A moment bootstrap for the t–J model on the triangular tube at n = 4/9

Spin-½ electrons move on an infinite one-dimensional lattice with sites A, B and C in each cell, and the operators c are projected so that no site is doubly occupied. Each cell's bonds, with the far end's cell offset in brackets, are of two types:
  α (legs): A–A(1), B–B(1), C–C(1), with t = −1, J = 0.5
  β (rungs): A–B, A–C, B–C, with t = −2, J = 2
Each site has four bonds.

  H = Σ_bonds [−t T_ij + J(S_i·S_j − (1/4) n_i n_j)],

with T_ij = Σ_σ (c†_iσ c_jσ + h.c.), n_i = n_i↑ + n_i↓ and S_i the spin at i. There are n = 4/9 electrons per site, or 4/3 per cell, and e is the ground-state energy per site. Which families of operators raise the lower bound on e most?

Bounds on e are rounded outwards (lower ones down, upper ones up). Gaps and percentages come from the rounded bounds.

For any operators O_a, the matrix ⟨O_a† O_b⟩ is positive semidefinite. The expectation values (moments) of a ground state averaged over the symmetries of H obey this. So the least energy of all symmetric moments that do, and that have the given density, is a lower bound, which a sum of squares certifies. Sites are named by position, so B1 is site B of cell 1. The equation of motion
  [c↑(A1), H] = [c↑(A0) + c↑(A2)] + 2 [c↑(B1) + c↑(C1)] − 0.125 [n(A0) + n(A2)] c↑(A1) + 0.25([S(A0) + S(A2)]·σ c(A1))↑ − 0.5 n(A1) [c↑(A0) + c↑(A2)] + (S(A1)·σ [c(A0) + c(A2)])↑ − 0.5 [n(B1) + n(C1)] c↑(A1) + ([S(B1) + S(C1)]·σ c(A1))↑ − n(A1) [c↑(B1) + c↑(C1)] + 2(S(A1)·σ [c(B1) + c(C1)])↑
suggests which O to try, with σ the Pauli matrices.

Positive density matrices on single bonds, kept throughout, give e ≥ −2.6667. At that optimum the amplitudes g = ⟨c†_i↑ c_j↑⟩ around a site have Σg² = 4 × 0.22222² ≈ 0.198, above Pauli's limit ⟨n↑⟩(1 − ⟨n↑⟩) = 0.222 × 0.778 ≈ 0.173. Operators are taken from windows: those of radius 0 to 6, counted in bonds, around the site A0 hold 1, 5, 11, 17, 23, 29 and 35 sites. Taking as O every c_i and c†_i in the largest window gives −2.0433. That optimum has Σg² = 2 × 0.163² + 2 × 0.111² ≈ 0.078. The site is empty, spin up or spin down with probabilities 0.556, 0.222 and 0.222, and Cauchy–Schwarz limits Σg² to 0.556 × 0.222 ≈ 0.123. With windows of radius 0, 1, 2, 3, 5 and 6 this bound is −2.6667, −2.2223, −2.0827, −2.0566, −2.0453 and −2.0433.

Upper bounds come from trial states. Uncorrelated sites, filled at random, have energy −10/81. A Fermi sea with one fixed spin direction on each site (a net spin of 0.22 per site) gives e ≤ −1.2564. Matrix-product states of bond dimension 16, 40 and 100 give e ≤ −1.3545, −1.3822 and −1.3912. A gap is the distance from a lower bound to −1.3912, relative to the energy −10/81 + 1.3912 ≈ 1.2677 gained over the uncorrelated sites.

Each round now tries every remaining family and keeps the best. One-site operators fill the window of radius 3, and the others that of radius 2, which has 17 bonds. Here a pair i, j is a bond; a triple i, j, k is any three connected sites; l is two bonds from i; ñ_i = n_i − 2/3. Adjoints and all spin components are included. The 5-site ρ is the density matrix of the sites A0 B0 C0 A1 B1. A ground state also has ⟨[H, O]⟩ = 0, which is tried for number-conserving O of low degree whose equation needs no new moments. Trials above a size limit were skipped. Each entry is the rise of the rounded lower bound, in percent of the distance 0.6521 from −2.0433 to the upper bound, and 0 stands for anything under 0.05.
family | new moments at first | round 1 | round 2 | round 3 | round 4 | round 5 | round 6
{n_i, S_i, c†_i c_j} | 106 | 58.8 | 7.0 | 0.9 | 0.4 | 0.2 | kept
c_i c_j | 31 | 0 | 0 | 0 | 0 | 0 | 0
ñ_i c_j | 91 | 24.6 | 4.3 | 0.8 | 0.9 | kept | kept
S_i c_j | 131 | 69.9 | 10.1 | kept | kept | kept | kept
S_i S_j | 41 | 0 | 0 | 0 | 0 | 0 | 0.2
ñ_i ñ_j c_k | 575 | 17.3 | 4.2 | 0.9 | not tried | not tried | not tried
c†_i c_l | 91 | 0 | 0 | 0 | 0 | 0 | 0
S_i c_l | 209 | 3.7 | 3.0 | 2.3 | kept | kept | kept
S_i S_l | 69 | 0 | 0 | 0 | 0 | 0 | 0
5-site ρ | 240 | 75.1 | kept | kept | kept | kept | kept
⟨[H, O]⟩ = 0 | 0 | no equations | no equations | no equations | no equations | no equations | 0
Most of what S_i c_j offered in round 1 is also supplied by 5-site ρ. Most of what {n_i, S_i, c†_i c_j} offered in round 1 is also supplied by 5-site ρ.

In the ladder each row adds to those above it. The last columns are some uncertified means at one optimum. Sums and limits use their unrounded values.
added | moments | largest matrix | seconds for this solve alone | lower bound | gap | T_ij on α | S_i·S_j on α | T_ij on β | S_i·S_j on β | n_i n_j on β | Σg² | its Cauchy–Schwarz limit
bonds only | 7 | 2 | <0.1 | −2.6667 | 101% | −0.889 | 0.000 | −0.889 | 0.000 | 0.000 | 0.198 | 0.123
c_i | 29 | 35 | <0.1 | −2.0433 | 51% | −0.650 | −0.089 | −0.444 | −0.167 | 0.222 | 0.078 | 0.123
5-site ρ | 269 | 35 | 0.2 | −1.5534 | 13% | −0.648 | −0.083 | −0.360 | −0.028 | 0.148 | 0.069 | 0.123
S_i c_j | 374 | 69 | 0.3 | −1.4875 | 7.6% | −0.573 | −0.056 | −0.350 | −0.046 | 0.158 | 0.056 | 0.123
S_i c_l | 677 | 111 | 1 | −1.4727 | 6.4% | −0.566 | −0.058 | −0.347 | −0.044 | 0.160 | 0.055 | 0.123
ñ_i c_j | 864 | 145 | 3 | −1.4670 | 6.0% | −0.558 | −0.060 | −0.349 | −0.043 | 0.160 | 0.054 | 0.123
{n_i, S_i, c†_i c_j} | 933 | 145 | 3 | −1.4654 | 5.9% | −0.558 | −0.060 | −0.348 | −0.042 | 0.162 | 0.054 | 0.123
S_i S_j | 987 | 145 | 3 | −1.4639 | 5.7% | −0.559 | −0.060 | −0.348 | −0.040 | 0.163 | 0.054 | 0.123
all the others at once | 2258 | 253 | 18 | −1.4583 | 5.3% | −0.554 | −0.060 | −0.350 | −0.038 | 0.162 | 0.054 | 0.123

From the bound −1.4639 after round 6, leaving out c_i costs 0.0328; S_i c_j costs 0.0291; 5-site ρ costs 0.0219; S_i c_l costs 0.0115; {n_i, S_i, c†_i c_j} costs 0.0031; ñ_i c_j costs 0.0027; S_i S_j costs 0.0015.

The gap 0.0671 of the best bound splits among the terms of H by the difference of their uncertified means:
term | coefficient per site | mean in the bound | in the best trial state | part of the gap
T_ij on α bonds | 1 | −0.5536 | −0.4850 | 0.069
S_i·S_j on α bonds | 0.5 | −0.0604 | −0.0694 | −0.005
n_i n_j on α bonds | −0.125 | 0.1352 | 0.1584 | −0.003
T_ij on β bonds | 2 | −0.3500 | −0.3743 | −0.049
S_i·S_j on β bonds | 2 | −0.0382 | −0.0113 | 0.054
n_i n_j on β bonds | −0.5 | 0.1623 | 0.1613 | 0.001

Result: −1.4583 ≤ e ≤ −1.3912, a gap of 5.3%. The best mean-field energy found, −1.2564, is too high by 0.1348 to 0.2019.